Ising model on the fcc lattice, with J₁, J₃, J₄ and h

The infinite fcc lattice consists of the integer points (x, y, z) with x + y + z even, with metric R² = x² + y² + z². Each site has a spin σ = ±1, and H = Σ J σᵢσⱼ − Σ h σᵢ, counting each pair once, with couplings labelled by symmetry class.

class | R² | example | pairs per site
1 | 2 | (0,0,0) to (1,1,0) | 6
3 | 6 | (0,0,0) to (2,1,1) | 12
4 | 8 | (0,0,0) to (2,2,0) | 6

Bound the ground-state energy per site, E₀, for (J₁, J₃, J₄, h) = (4, −1, −2, 12), (2, −1, 1, 1), (6, −2, 1, 51), (3, 1, 1, 23) and (3, 1, 1, 1).

With spatial averages M = ⟨σ⟩ and C = ⟨σᵢσⱼ⟩, the energy per site is E = 6J₁C₁ + 12J₃C₃ + 6J₄C₄ − hM. An inequality that holds in every state of a small cluster can be averaged over all the cluster's symmetry images. That makes it a linear constraint on these moments in any configuration, periodic or not. Below, a, b, c, … are the values on a cluster's sites, in order, and brackets give the classes of their pairs. Each step adds a constraint that the last optimum violates, and minimizes E again. The steps were picked from a wider search, with the final certificate known.

For (4, −1, −2, 12), E = −12M + 24C₁ − 12C₃ − 12C₄. Term by term, E ≥ −60 at the moments (M, C₁, C₃, C₄) = (1, −1, 1, 1).
On the pair a (0,0,0), b (1,1,0) [in class 1], L₁ = ⟨(1−a)(1−b)⟩ = 1 − 2M + C₁ ≥ 0. It was −2 at the last optimum; now linear programming gives E ≥ −48 at (0, −1, 1, 1).
On the right triangle a (0,0,0), b (2,2,0), c (1,0,1) [ac in class 1; bc in 3; ab in 4], ⟨(a−b+c)²⟩ = 3 + 2C₁ − 2C₃ − 2C₄ ≥ 1, as the sum is odd, so L₂ = 1 + C₁ − C₃ − C₄ ≥ 0. It was −2; now E ≥ −24 at (0, −1, 1, −1).
On (0,0,0), (1,1,0), (1,0,1) [all pairs in class 1], (a+b+c)² ≥ 1 gives L₃ = 1 + 3C₁ ≥ 0. It was −2; now E ≥ −20 at (1/3, −1/3, 1, −1/3).
On the regular tetrahedron a (0,0,0), b (1,1,0), c (1,0,1), d (0,1,1) [all pairs in class 1], ⟨(a+b+c+d−1)²⟩ = 5 − 8M + 12C₁ ≥ 1, so L₄ = 1 − 2M + 3C₁ ≥ 0. It was −2/3; now E ≥ −18 at (1/2, 0, 1, 0).
The certificate is E + 18 = 3L₁ + 12L₂ + 3L₄, in which no term is negative. From above, a search of periodic cells suggests σ = −1 only at (0,0,0), with periods (2,0,0), (0,2,0), (0,0,2) (4-site cell, L1₂ order). Per cell 12 of 24, 24 of 48 and 0 of 24 pairs are antiparallel, and the moments are (1/2, 0, 0, 1), so E₀ = −18.
Relative to the ordering energy (a uniformly random configuration’s energy minus this one’s), 18, the gap went 233%, 167%, 33%, 11%, 0, and dropping one constraint reopens it to 11% (L₁), 78% (L₂) or 11% (L₄). The simpler choice of σ = −1 only where y ≡ 0 mod 2 (2-site cell, L1₀ order) has moments (0, −1/3, −1/3, 1), so the certificate's nonzero term is L₁ = 2/3, and it lies 3·(2/3) = 2 above the lower bound.

For (2, −1, 1, 1), E = −M + 12C₁ − 12C₃ + 6C₄. With L₁ to L₄, E ≥ −22 at (0, −1/3, 1, −1).
On (0,0,0), (2,2,0), (1,1,2) [ac, bc in 3; ab in 4], (a+b−c)² ≥ 1 gives L₅ = 1 − 2C₃ + C₄ ≥ 0. It was −2; now E ≥ −10 at (0, −1/3, 5/9, 1/9).
The certificate is E + 10 = (7/2)L₃ + (1/2)L₄ + 6L₅. Take σ = −1 only where 2x + z ≡ 0, 1 mod 4 (4-site cell, chalcopyrite-like order). Per cell 16 of 24, 16 of 48 and 16 of 24 pairs are antiparallel, and the moments are (0, −1/3, 1/3, −1/3), so E₀ = −10.
Relative to the ordering energy, 10, the gap went 120%, 0, and dropping one constraint reopens it to 70% (L₃), 3.3% (L₄) or 120% (L₅). The simpler choice of σ = −1 only where x − z ≡ 0 mod 3 (3-site cell) has moments (1/3, −1/9, 1/3, −1/9), so the certificate's nonzero terms are L₃ = 2/3 and L₅ = 2/9, and it lies (7/2)·(2/3) + 6·(2/9) = 11/3 above the lower bound.

For (6, −2, 1, 51), E = −51M + 36C₁ − 24C₃ + 6C₄. With L₁ to L₅, E ≥ −79/2 at (1/2, 0, 2/3, 1/3).
On (2,0,0), (1,1,0), (0,−1,1) [ab in 1; ac, bc in 3], (a+b−c)² ≥ 1 gives L₆ = 1 + C₁ − 2C₃ ≥ 0. It was −1/3; now E ≥ −75/2 at (1/2, 0, 1/2, 0).
On the tetrahedron a (0,−1,−1), b (2,0,0), c (1,1,0), d (1,0,1) [bc, bd, cd in 1; ab, ac, ad in 3], ⟨(b+c+d−a−1)²⟩ = 5 − 4M + 6C₁ − 6C₃ ≥ 1, so L₇ = 2 − 2M + 3C₁ − 3C₃ ≥ 0. It was −1/2; now E ≥ −71/2 at (1/2, 0, 1/3, −1/3).
On (0,0,0), (2,2,0) [in class 4], L₈ = ⟨(1−a)(1−b)⟩ = 1 − 2M + C₄ ≥ 0. It was −1/3; now E ≥ −67/2 at (1/2, 0, 1/3, 0).
On a (2,0,0), b (1,1,0), c (0,2,0), d (1,0,1), e (0,1,1), f (0,0,2) [ab, ad, bc, bd, be, ce, de, df, ef in 1; ae, bf, cd in 3; ac, af, cf in 4], ⟨(a+b+c+d+e+f−3)²⟩ = 15 − 36M + 18C₁ + 6C₃ + 6C₄ ≥ 1, so L₉ = 7 − 18M + 9C₁ + 3C₃ + 3C₄ ≥ 0. It was −1; now E ≥ −167/5 at (3/5, 1/5, 7/15, 1/5).
The certificate is E + 167/5 = (54/5)L₁ + (81/10)L₇ + (57/10)L₈ + (1/10)L₉. Take σ = −1 only where 2x + z ≡ 0 mod 5 (5-site cell, D1ₐ order). Per cell 12 of 30, 16 of 60 and 12 of 30 pairs are antiparallel, which matches the optimum, so E₀ = −167/5.
Relative to the ordering energy, 167/5, the gap went 18%, 12%, 6.3%, 0.30%, 0, and dropping one constraint reopens it to 11% (L₁), 11% (L₇), 3.8% (L₈) or 0.30% (L₉). As M = 3/5 − (6/5)L₁ + (1/10)L₇ − (3/10)L₈ + (1/10)L₉, any configuration within ε of E₀ has 3/5 − (1/9)ε ≤ M ≤ 3/5 + ε.

For (3, 1, 1, 23), E = −23M + 18C₁ + 12C₃ + 6C₄. With L₁ to L₉, E ≥ −193/9 at (−1/9, −1/3, −1, −1).
On a (0,0,0), b (2,2,0), c (0,1,1), d (1,2,1), e (2,0,2) [ac, bd, cd in 1; ad, bc, ce, de in 3; ab, ae, be in 4], ⟨(a+b+c+d+e−2)²⟩ = 9 − 20M + 6C₁ + 8C₃ + 6C₄ ≥ 1, so L₁₀ = 4 − 10M + 3C₁ + 4C₃ + 3C₄ ≥ 0. It was −26/9; now E ≥ −16 at (0, −1/3, −1, 1/3).
On a (0,0,0), b (2,2,0), c (0,1,1), d (1,2,1), e (2,0,2), f (1,1,2) [ac, bd, cd, cf, df, ef in 1; ad, af, bc, bf, ce, de in 3; ab, ae, be in 4], ⟨(a+b+c+d+e+f−1)²⟩ = 7 − 12M + 12C₁ + 12C₃ + 6C₄ ≥ 1, so L₁₁ = 1 − 2M + 2C₁ + 2C₃ + C₄ ≥ 0. It was −4/3; now E ≥ −123/11 at (5/11, −1/33, −17/33, 1).
On (0,0,0), (2,1,1) [in class 3], L₁₂ = ⟨(1−a)(1−b)⟩ = 1 − 2M + C₃ ≥ 0. It was −14/33; now E ≥ −85/8 at (3/8, −1/12, −1/4, 5/12).
On the centred hexagon a (0,1,−1), b (1,2,−1), c (0,0,0), d (1,1,0), e (2,2,0), f (1,0,1), g (2,1,1) [ab, ac, ad, bd, be, cd, cf, de, df, dg, eg, fg in 1; ae, af, bc, bg, cg, ef in 3; ag, bf, ce in 4], ⟨(a+b+c+d+e+f+g−2)²⟩ = 11 − 28M + 24C₁ + 12C₃ + 6C₄ ≥ 1, so L₁₃ = 5 − 14M + 12C₁ + 6C₃ + 3C₄ ≥ 0. It was −3/2; now E ≥ −9 at (1/3, 1/9, −1/3, 1/9).
The certificate is E + 9 = (1/4)L₁₀ + (15/8)L₁₁ + (1/2)L₁₂ + (9/8)L₁₃. Take σ = −1 only where z ≡ 0 mod 3 (3-site cell). Per cell 8 of 18, 24 of 36 and 8 of 18 pairs are antiparallel, which matches the optimum, so E₀ = −9.
Relative to the ordering energy, 9, the gap went 138%, 78%, 24%, 18%, 0, and dropping one constraint reopens it to 2.2% (L₁₀), 26% (L₁₁), 4.0% (L₁₂) or 18% (L₁₃). As C₁ = 1/9 − (1/9)L₁₀ − (2/9)L₁₂ + (1/9)L₁₃, any configuration within ε of E₀ has 1/9 − (4/9)ε ≤ C₁ ≤ 1/9 + (8/81)ε.

For (3, 1, 1, 1), E = −M + 18C₁ + 12C₃ + 6C₄. With L₁ to L₁₃, E ≥ −19 at (−1, −1/3, −1, −1/3).
On (1,2,−1), (0,0,0), (2,1,1) [all pairs in class 3], (a+b+c)² ≥ 1 gives L₁₄ = 1 + 3C₃ ≥ 0. It was −2; now E ≥ −46/3 at (−2/3, −1/3, −1/3, −1).
On (2,0,0), (0,2,0), (0,0,2) [all pairs in class 4], (a+b+c)² ≥ 1 gives L₁₅ = 1 + 3C₄ ≥ 0. It was −2; now E ≥ −35/3 at (−1/3, −1/3, −1/3, −1/3).
On the sites of L₁₃, ⟨(a+b+c+d+e+f+g)²⟩ = 7 + 24C₁ + 12C₃ + 6C₄ ≥ 1, so L₁₆ = 1 + 4C₁ + 2C₃ + C₄ ≥ 0. It was −4/3; now E ≥ −6 at (0, 0, −1/3, −1/3).
On a (2,0,0), b (1,1,0), c (0,2,0), d (1,0,1), e (0,1,1), f (0,0,2), g (2,2,2) [ab, ad, bc, bd, be, ce, de, df, ef in 1; ae, bf, bg, cd, dg, eg in 3; ac, af, ag, cf, cg, fg in 4], ⟨(a+b+c+d+e+f+g)²⟩ = 7 + 18C₁ + 12C₃ + 12C₄ ≥ 1, so L₁₇ = 1 + 3C₁ + 2C₃ + 2C₄ ≥ 0. It was −1/3; now E ≥ −17/3 at (1/15, −1/15, −1/3, −1/15).
On a (0,0,0), b (2,0,0), c (1,1,0), d (0,2,0), e (1,0,1), f (0,1,1), g (2,1,1), k (1,2,1), l (0,0,2), m (1,1,2), o (2,2,2), add these lines, whose means follow the arrows:
  a − 3(c + e + f + g + k + m) − 4o − 5(b + d + l) → −36M
  5(bc + be + bg + cd + df + dk + el + fl + lm) + 4(go + ko + mo) + 3(ce + cf + cg + ck + ef + eg + em + fk + fm + gk + gm + km) − (ac + ae + af) → 90C₁
  5(bf + bk + bm + cl + de + dg + dm + gl + kl) + 4(co + eo + fo) − (ag + ak + am) → 54C₃
  9(bd + bl + dl) + 6(bo + do + lo) → 45C₄
  3(cm + ek + fg) − 3(ab + ad + al) → 0, in a further class 2, with R² = 4
Over 2¹¹ states the least sum is −27, so L₁₈ = 3 − 4M + 10C₁ + 6C₃ + 5C₄ ≥ 0. It was −4/15; now E ≥ −28/5 at (0, −1/15, −1/3, −1/15).
The certificate is E + 28/5 = (4/5)L₁₄ + (67/20)L₁₆ + (7/10)L₁₇ + (1/4)L₁₈. Take σ = −1 only where 3x + z ≡ 0, 1, 3 mod 6 (6-site cell). Per cell 20 of 36, 48 of 72 and 16 of 36 pairs are antiparallel, and the moments are (0, −1/9, −1/3, 1/9), so −28/5 ≤ E₀ ≤ −16/3. The gap, (7/10)·(2/9) + (1/4)·(4/9) = 4/15, comes from L₁₇ = 2/9 and L₁₈ = 4/9. The search did not close it.
Relative to the ordering energy, 16/3, the gap went 256%, 188%, 119%, 13%, 6.3%, 5.0%, and dropping one constraint widens it to 31% (L₁₄), 47% (L₁₆), 9.4% (L₁₇) or 6.3% (L₁₈). The simpler choice of σ = −1 only where y ≡ 0 mod 2 (2-site cell, L1₀ order) has moments (0, −1/3, −1/3, 1), so the certificate's nonzero terms are L₁₇ = 4/3 and L₁₈ = 8/3, and it lies (7/10)·(4/3) + (1/4)·(8/3) = 8/5 above the lower bound.

The searches whose results were kept took 2 s.